Local energies for atoms coupled to cavities on a graph of six sites and twelve bonds

The bonds ⟨ij⟩ are 1–2, 1–3, 1–4, 2–3, 2–4, 2–5, 2–6, 3–4, 3–5, 3–6, 4–5, 4–6. N bosonic excitations hop by −Σ t(bᵢ†bⱼ + bⱼ†bᵢ). On sites 1, 5 and 6 a two-level atom holds at most one, at energy δ, and elsewhere a cavity holds any number, at energy 0. Enclose the lowest eigenvalue E₀ for
  (a) N = 3; t = 1; δ = 0
  (b) N = 3; t = 3; δ = −4

Bounds are rounded outwards (lower ones down, upper ones up). Percentages come from the rounded numbers as printed.

(a) Use the symmetric wavefunction ψ of the N positions, labelled by the sites' occupations. A hop from a site with n bosons then carries a factor n. No off-diagonal element is positive, so by Perron–Frobenius some ground state is nonnegative and has every symmetry. Up to the site permutations (1 5 6), (1 5), (2 3) and (2 4), the amplitudes (with their weights) are ψ₁ on 120000 (27), ψ₂ on 111000 (54), ψ₃ on 110010 (54), ψ₄ on 100011 (6), ψ₅ on 030000 (3), ψ₆ on 021000 (18), ψ₇ on 011100 (6). The weight w counts the configurations that share an amplitude, times N!/Π nᵢ!. H is symmetric for the squared norm Σ wψ², and ⟨H⟩ = Σ wψ(Hψ)/Σ wψ². On the amplitudes, H acts as
  (Hψ)₁ = −4ψ₂ − 4ψ₃ − ψ₅ − 2ψ₆
  (Hψ)₂ = −2ψ₁ − 2ψ₂ − 4ψ₃ − 2ψ₆ − ψ₇
  (Hψ)₃ = −2ψ₁ − 4ψ₂ − 2ψ₃ − ψ₄
  (Hψ)₄ = −9ψ₃
  (Hψ)₅ = −9ψ₁ − 6ψ₆
  (Hψ)₆ = −3ψ₁ − 6ψ₂ − ψ₅ − 3ψ₆ − 2ψ₇
  (Hψ)₇ = −9ψ₂ − 6ψ₆
The row sums are −11, −11, −9, −9, −15, −15, −15, so E₀ ≥ −15 (Gershgorin).

For any positive ψ, the lowest level is a weighted average of the entry-by-entry ratios Hψ/ψ, as the overlap of ψ with that nonnegative ground state shows. So the least ratio is a lower bound (Barta), while ⟨H⟩ is an upper bound. ψ = (3, 3, 2, 2, 5, 5, 5) gives Hψ = (−35, −35, −24, −18, −57, −57, −57), with ratios of about −11.67, −11.67, −12, −9, −11.4, −11.4, −11.4. The least gives E₀ ≥ −12, and ⟨H⟩ = (−2835 − 5670 − 2592 − 216 − 855 − 5130 − 1710)/(243 + 486 + 216 + 24 + 75 + 450 + 150) = −1584/137 ≤ −11.5620.

ψ = (10, 10, 7, 6, 16, 16, 16) gives Hψ = (−116, −116, −80, −63, −186, −186, −186), with ratios of about −11.6, −11.6, −11.43, −10.5, −11.625, −11.625, −11.625. The least gives E₀ ≥ −93/8 = −11.625, and ⟨H⟩ = (−31320 − 62640 − 30240 − 2268 − 8928 − 53568 − 17856)/(2700 + 5400 + 2646 + 216 + 768 + 4608 + 1536) = −3830/331 ≤ −11.5709.

ψ = (54, 54, 37, 29, 87, 87, 87) gives Hψ = (−625, −625, −427, −333, −1008, −1008, −1008), with ratios of about −11.57, −11.57, −11.54, −11.48, −11.59, −11.59, −11.59. The least gives E₀ ≥ −336/29 ≥ −11.5863, and ⟨H⟩ = (−911250 − 1822500 − 853146 − 57942 − 263088 − 1578528 − 526176)/(78732 + 157464 + 73926 + 5046 + 22707 + 136242 + 45414) ≤ −11.5731.

Hence −11.5863 ≤ E₀ ≤ −11.5731, a gap of 0.11% of the trial energy's depth below the best unsymmetrized configuration (at 0). Numerically (uncertified) E₀ ≈ −11.5732, so the lower bound has over 99% of the slack.

(b) Now
  (Hψ)₁ = −4ψ₁ − 12ψ₂ − 12ψ₃ − 3ψ₅ − 6ψ₆
  (Hψ)₂ = −6ψ₁ − 10ψ₂ − 12ψ₃ − 6ψ₆ − 3ψ₇
  (Hψ)₃ = −6ψ₁ − 12ψ₂ − 14ψ₃ − 3ψ₄
  (Hψ)₄ = −27ψ₃ − 12ψ₄
  (Hψ)₅ = −27ψ₁ − 18ψ₆
  (Hψ)₆ = −9ψ₁ − 18ψ₂ − 3ψ₅ − 9ψ₆ − 6ψ₇
  (Hψ)₇ = −27ψ₂ − 18ψ₆
The row sums are −37, −37, −35, −39, −45, −45, −45, so E₀ ≥ −45.

ψ = (4, 4, 4, 4, 5, 5, 5) gives Hψ = (−157, −157, −140, −156, −198, −198, −198), with ratios −39.25, −39.25, −35, −39, −39.6, −39.6, −39.6. The least gives E₀ ≥ −198/5 = −39.6, and ⟨H⟩ = (−16956 − 33912 − 30240 − 3744 − 2970 − 17820 − 5940)/(432 + 864 + 864 + 96 + 75 + 450 + 150) ≤ −38.0696.

ψ = (15, 15, 13, 14, 20, 20, 20) gives Hψ = (−576, −576, −494, −519, −765, −765, −765), with ratios of about −38.4, −38.4, −38, −37.07, −38.25, −38.25, −38.25. The least gives E₀ ≥ −192/5 = −38.4, and ⟨H⟩ = (−233280 − 466560 − 346788 − 43596 − 45900 − 275400 − 91800)/(6075 + 12150 + 9126 + 1176 + 1200 + 7200 + 2400) ≤ −38.2262.

ψ = (48, 48, 41, 43, 64, 64, 64) gives Hψ = (−1836, −1836, −1567, −1623, −2448, −2448, −2448), with ratios of about −38.25, −38.25, −38.22, −37.74, −38.25, −38.25, −38.25. The least gives E₀ ≥ −153/4 = −38.25, and ⟨H⟩ = (−2379456 − 4758912 − 3469338 − 418734 − 470016 − 2820096 − 940032)/(62208 + 124416 + 90774 + 11094 + 12288 + 73728 + 24576) ≤ −38.2290.

Hence −38.25 ≤ E₀ ≤ −38.2290, a gap of 0.080% of the trial energy's depth below the best unsymmetrized configuration (at −12). Numerically E₀ ≈ −38.2293, so the lower bound has 99% of the slack.